Two-dimensional H₂⁺ at a bond length of 1 in an elliptical cavity: bounding the mean distance from a nucleus from both sides by a moment bootstrap

An electron moves in the xz plane around two fixed nuclei on the z axis: A, of charge 1, at z = −0.5, and B, of charge 1, at z = 0.5. Its distances are a from A and b from B. A hard wall confines it to a + b ≤ 2. E is the ground-state energy. In atomic units, without the constant Coulomb energy between A and B,
  H = −∇²/2 + V, with V = −1/a − 1/b.
Take it as known from a trial state that E ≤ −2.20993. The trial state's other means are not bounds, however. The task is to bound the mean distance from a nucleus in the exact state, without a basis set.

The configurations are |a − b| ≤ 1 ≤ a + b ≤ 2. Let c = (a² + b² − 1)/(2ab), the cosine of the angle between the directions to A and B. The lowest state is unique and has no nodes, so it is a function of a and b that is symmetric in a and b. With Δ = ∇²,
  |∇a|² = 1, |∇b|² = 1, ∇a·∇b = c, Δa = 1/a, Δb = 1/b.
The quantity to bound is the mean of O = a/2 + b/2. In the trial state, which comes from a large variational calculation, this mean is about 0.594 (computed).

Let ψ be the lowest state, ⟨X⟩ the mean of X with weight |ψ|², and g = ∇ ln ψ. For any function f, ⟨f(H − E)⟩ = 0, which after integrating by parts reads
  ⟨f|g|²/2 + f(V − E) − Δf/4⟩ = 0.
For any vector field Y, integrating by parts gives
  ⟨Y·g + div Y/2⟩ = 0,
where div(h∇v) = ∇h·∇v + hΔv. Here Y and ∇f must stay bounded near the charges, have no jumps, and grow at most like a power, so that no boundary term is left. The bootstrap keeps a few of these identities, forgets that they come from a wave function, and allows any probability distribution of the configuration and of g that satisfies them. The bound is the most extreme mean of any allowed distribution. An identity that this distribution already satisfies can't improve it alone. One that it violates may not either, if other distributions tie with it. To prove a bound, add the identities with multipliers, so that f and Y become sums. Completing the square in g gives
  ⟨f(V − E) − Δf/4 + div Y/2 − |Y|²/(2f)⟩ ≤ 0, provided that f ≥ 0.
As f ≥ 0, this stays true with E raised to −2.20993. Call the function in these brackets U. Then if O + U ≥ C everywhere, ⟨O⟩ ≥ C, and if O − U ≤ C everywhere, ⟨O⟩ ≤ C. “Proved” means that this was verified rigorously for all configurations by Bernstein subdivision. Proved bounds are rounded outwards. Limits are for ε → 0⁺, and a vanishing probability can still add to a mean that is large there. The distributions are rounded, so they meet even the kept identities only to within about 3% of their terms.

Each round scans a list of 16 simple identities for single additions, taking each f with its matching Y. It also looks for groups, by adding all the identities up to some degree and, if they gain, dropping the least useful in turn. It sets aside additions that gain too little, are numerically doubtful, or would bring more than 6 new identities or 14 in all. Of the rest it keeps the one with the largest estimate of ln(old gap/new gap)/(n + 1), even if another has a better bound. Here n is the number of identities added, and the gap is to the trial state's mean of O. Any other additions shown are picked afterwards, and only if their bounds are worse and don't nearly tie. The tests on the distributions also come afterwards, and play no part in the choice.

First the lower bound. Start with (1) and (2):
  (1) f = 1: ⟨|g|²⟩/2 − ⟨1/a⟩ − ⟨1/b⟩ − E = 0.
  (2) Y = ∇a + ∇b: ⟨∇a·g⟩ + ⟨∇b·g⟩ + ⟨1/a⟩/2 + ⟨1/b⟩/2 = 0.
With f = 0.005 and Y = 0.016∇a + 0.016∇b, ⟨O⟩ ≥ 0.521 is proved.
The allowed distribution with the smallest ⟨O⟩ is about this one (computed), which no wave function has:
  probability 0.51 at a = 0.5, b = 0.5 (between A and B, in the midplane), with g = −3.2∇a − 3.2∇b
  probability 0.49 at a = 1.05, b = 0.05 (on the axis, on the side of B), with g = −3.2∇a − 3.2∇b

Round 1. Some of the candidate identities, tested on this distribution with E = −2.20993:
  (3) Y = a∇a + b∇b: ⟨a∇a·g⟩ + ⟨b∇b·g⟩ + 2 = 0.
    Here the left side is −3.29 − 0.16 + 2.00 ≈ −1.45.
  (4) Y = ab∇a + ab∇b: ⟨ab∇a·g⟩ + ⟨ab∇b·g⟩ + ⟨a⟩ + ⟨b⟩ + ⟨ac⟩/2 + ⟨bc⟩/2 = 0.
    Here the left side is −0.165 − 0.165 + 0.770 + 0.280 + 0.130 − 0.115 ≈ 0.735.
  (5) Y = a∇b + b∇a: ⟨b∇a·g⟩ + ⟨a∇b·g⟩ + ⟨a/b⟩/2 + ⟨b/a⟩/2 + ⟨c⟩ = 0.
    Here the left side is −0.16 − 3.29 + 5.40 + 0.27 − 0.02 ≈ 2.20.
Adding identities to those kept so far would give (computed):
  (3): ⟨O⟩ ≥ 0.526
  (4): ⟨O⟩ ≥ 0.545
  (5): ⟨O⟩ ≥ 0.533
Keep (4). With f = 0.0092 and Y = (0.022 + 0.037ab)∇a + (0.022 + 0.037ab)∇b, ⟨O⟩ ≥ 0.544 is proved.
The allowed distribution with the smallest ⟨O⟩ is about this one (computed), which no wave function has:
  probability 0.536 at a = 0.5, b = 0.5 (between A and B, in the midplane), with g = −3.4∇a − 3.4∇b
  probability 0.42 at a = 1.05, b = 0.05 (on the axis, on the side of B), with g = −2.6∇a − 2.6∇b
  probability 0.044 at a = 1, b = 1 (at the wall, in the midplane), with g = −6.41∇a − 6.41∇b

Round 2. Some of the candidate identities, tested on this distribution with E = −2.20993:
  (6) Y = a²∇a + b²∇b: ⟨a²∇a·g⟩ + ⟨b²∇b·g⟩ + 3⟨a⟩/2 + 3⟨b⟩/2 = 0.
    Here the left side is −2.83 − 0.43 + 1.13 + 0.50 ≈ −1.63.
  (7) f = ab: ⟨ab|g|²⟩/2 − ⟨a/b⟩/4 − ⟨b/a⟩/4 − ⟨a⟩ − ⟨b⟩ − ⟨c⟩/2 − E⟨ab⟩ = 0.
    Here the left side is 3.01 − 2.35 − 0.15 − 0.75 − 0.33 + 0.05 + 0.44 ≈ −0.08.
  (3) as above.
    Here the left side is −2.72 − 0.53 + 2.00 ≈ −1.25.
  (5) as above.
    Here the left side is −0.53 − 2.72 + 4.70 + 0.30 − 0.09 ≈ 1.66.
Adding identities to those kept so far would give (computed):
  (6): ⟨O⟩ ≥ 0.562
  (7): no gain (meaning under about 1% of what is left to gain)
  (3): ⟨O⟩ ≥ 0.559
  (5): ⟨O⟩ ≥ 0.555
Keep (6). With f = 0.0232 and Y = (0.052 − 0.02a² + 0.064ab)∇a + (0.052 + 0.064ab − 0.02b²)∇b, ⟨O⟩ ≥ 0.561 is proved.
The allowed distribution with the smallest ⟨O⟩ is about this one (computed), which no wave function has:
  probability 0.787 at a = 0.737, b = 0.337 (on the side of B), with g = −2.46∇a − 2.83∇b
  probability 0.17 at a = 1.06, b = 0.06 (on the axis, on the side of B), with g = −1.45∇a − 2.41∇b
  probability 0.043 at a = 1, b = 1 (at the wall, in the midplane), with g = −4.14∇a − 4.14∇b

Round 3. Some of the candidate identities, tested on this distribution with E = −2.20993:
  (3) as above.
    Here the left side is −1.26 − 0.61 + 2.00 ≈ 0.13.
  (8) f = a + b: ⟨(a + b)|g|²⟩/2 − ⟨1/a⟩/4 − ⟨1/b⟩/4 − 2 − ⟨a/b⟩ − ⟨b/a⟩ − E⟨a + b⟩ = 0.
    Here the left side is 5.51 − 0.32 − 1.30 − 2.00 − 4.77 − 0.41 + 2.48 ≈ −0.81.
  (5) as above.
    Here the left side is −0.44 − 1.62 + 2.38 + 0.21 − 0.35 ≈ 0.18.
  (9) f = a² + b²: ⟨(a² + b²)|g|²⟩/2 − 2 − ⟨a²/b⟩ − ⟨a⟩ − ⟨b²/a⟩ − ⟨b⟩ − E⟨a² + b²⟩ = 0.
    Here the left side is 4.79 − 2.00 − 4.50 − 0.80 − 0.16 − 0.32 + 1.76 ≈ −1.23.
  (10) Y = a²∇b + b²∇a: ⟨b²∇a·g⟩ + ⟨a²∇b·g⟩ + ⟨a²/b⟩/2 + ⟨b²/a⟩/2 + ⟨ac⟩ + ⟨bc⟩ = 0.
    Here the left side is −0.31 − 1.49 + 2.25 + 0.08 − 0.20 − 0.15 ≈ 0.18.
Adding identities to those kept so far would give (computed):
  (3): no gain
  (3), (5) and (8): ⟨O⟩ ≥ 0.584
  (9) and (10): ⟨O⟩ ≥ 0.565
  (5): ⟨O⟩ ≥ 0.562
Keep (3), (5) and (8). Leaving one of them out would give, for example (computed):
  (3) and (8) alone: ⟨O⟩ ≥ 0.571
  (5) and (8) alone: ⟨O⟩ ≥ 0.568
With f = 0.0654 − 0.03a − 0.03b and Y = (0.0066 + 0.15a + 0.05b − 0.109a² − 0.065ab)∇a + (0.0066 + 0.05a + 0.15b − 0.065ab − 0.109b²)∇b, ⟨O⟩ ≥ 0.5835 is proved.

Round 4. Some of the candidate identities:
  (11) Y = a²b∇a + ab²∇b: ⟨a²b∇a·g⟩ + ⟨ab²∇b·g⟩ + 3⟨ab⟩ + ⟨a²c⟩/2 + ⟨b²c⟩/2 = 0.
  (12) f = a²b + ab²: ⟨(a²b + ab²)|g|²⟩/2 − ⟨a²/b⟩/4 − ⟨a⟩ − ⟨b²/a⟩/4 − ⟨b⟩ − ⟨a²⟩ − 2⟨ab⟩ − ⟨ac⟩ − ⟨b²⟩ − ⟨bc⟩ − E⟨a²b + ab²⟩ = 0.
  (13) Y = a²b∇b + ab²∇a: ⟨ab²∇a·g⟩ + ⟨a²b∇b·g⟩ + ⟨a²⟩ + ⟨b²⟩ + 2⟨abc⟩ = 0.
Adding identities to those kept so far would give (computed):
  (11): no gain
  (10): ⟨O⟩ ≥ 0.5844
  (11), (12) and (13): ⟨O⟩ ≥ 0.5900
  (7): ⟨O⟩ ≥ 0.5842
Keep (11), (12) and (13). Leaving one of them out would give, for example (computed):
  (11) and (12) alone: ⟨O⟩ ≥ 0.5870
  (12) and (13) alone: ⟨O⟩ ≥ 0.5863
With f = 0.08242 − 0.041a − 0.041b + 0.0006a²b + 0.0006ab² and Y = (0.0766 − 0.025a − 0.013b − 0.0103a² + 0.165ab − 0.093a²b − 0.09ab²)∇a + (0.0766 − 0.013a − 0.025b + 0.165ab − 0.0103b² − 0.09a²b − 0.093ab²)∇b, ⟨O⟩ ≥ 0.5898 is proved.

Now the upper bound. Start with (1) and (2).
These alone give nothing beyond the range of O itself (computed).

Round 1. Adding identities to those kept so far would give (computed):
  (3): no gain
  (3), (5) and (8): ⟨O⟩ ≤ 0.98
  (3), (5), (6), (7), (8) and (9): ⟨O⟩ ≤ 0.72
  (6): no gain
  (5): no gain
Keep (3), (5), (6), (7), (8) and (9). Leaving one of them out would give, for example (computed):
  (3), (5), (6), (8) and (9) alone: ⟨O⟩ ≤ 0.91
  (3), (5), (7), (8) and (9) alone: ⟨O⟩ ≤ 0.78
With f = −0.269 + 0.43a + 0.43b − 0.13a² − 0.33ab − 0.13b² and Y = (0.17 − 0.27a − 0.04b + 0.14a²)∇a + (0.17 − 0.04a − 0.27b + 0.14b²)∇b, ⟨O⟩ ≤ 0.728 is proved.

Round 2. Some of the candidate identities:
  (14) f = a³ + b³: ⟨(a³ + b³)|g|²⟩/2 − 9⟨a⟩/4 − 9⟨b⟩/4 − ⟨a³/b⟩ − ⟨a²⟩ − ⟨b³/a⟩ − ⟨b²⟩ − E⟨a³ + b³⟩ = 0.
  (15) Y = a³∇b + b³∇a: ⟨b³∇a·g⟩ + ⟨a³∇b·g⟩ + ⟨a³/b⟩/2 + ⟨b³/a⟩/2 + 3⟨a²c⟩/2 + 3⟨b²c⟩/2 = 0.
  (16) Y = a³∇a + b³∇b: ⟨a³∇a·g⟩ + ⟨b³∇b·g⟩ + 2⟨a²⟩ + 2⟨b²⟩ = 0.
Adding identities to those kept so far would give (computed):
  (15): ⟨O⟩ ≤ 0.712
  (10): ⟨O⟩ ≤ 0.716
  (14), (15) and (16): ⟨O⟩ ≤ 0.704
  (16): ⟨O⟩ ≤ 0.721
  (12) and (14): ⟨O⟩ ≤ 0.673
Keep (12) and (14). Leaving one of them out would give, for example (computed):
  (14) alone: ⟨O⟩ ≤ 0.711
  (12) alone: ⟨O⟩ ≤ 0.718
With f = 0.171 − 0.474a − 0.474b + 0.423a² + 0.78ab + 0.423b² − 0.11a³ − 0.3a²b − 0.3ab² − 0.11b³ and Y = (−0.058 − 0.008a + 0.083b + 0.05a²)∇a + (−0.058 + 0.083a − 0.008b + 0.05b²)∇b, ⟨O⟩ ≤ 0.676 is proved.

Round 3. Adding identities to those kept so far would give (computed):
  (10): no gain
  (15): no gain
  (4): ⟨O⟩ ≤ 0.657
  (4) and (10): ⟨O⟩ ≤ 0.648
  (16): ⟨O⟩ ≤ 0.672
Keep (4) and (10). With f = 0.135 − 0.462a − 0.462b + 0.48a² + 0.9ab + 0.48b² − 0.135a³ − 0.4a²b − 0.4ab² − 0.135b³ and Y = (−0.27 + 0.38a + 0.425b − 0.09a² − 0.34ab − 0.1b²)∇a + (−0.27 + 0.425a + 0.38b − 0.1a² − 0.34ab − 0.09b²)∇b, ⟨O⟩ ≤ 0.65 is proved.
One more round was tried, but did not end in a better proved bound.

Together, 0.5898 ≤ ⟨O⟩ ≤ 0.65.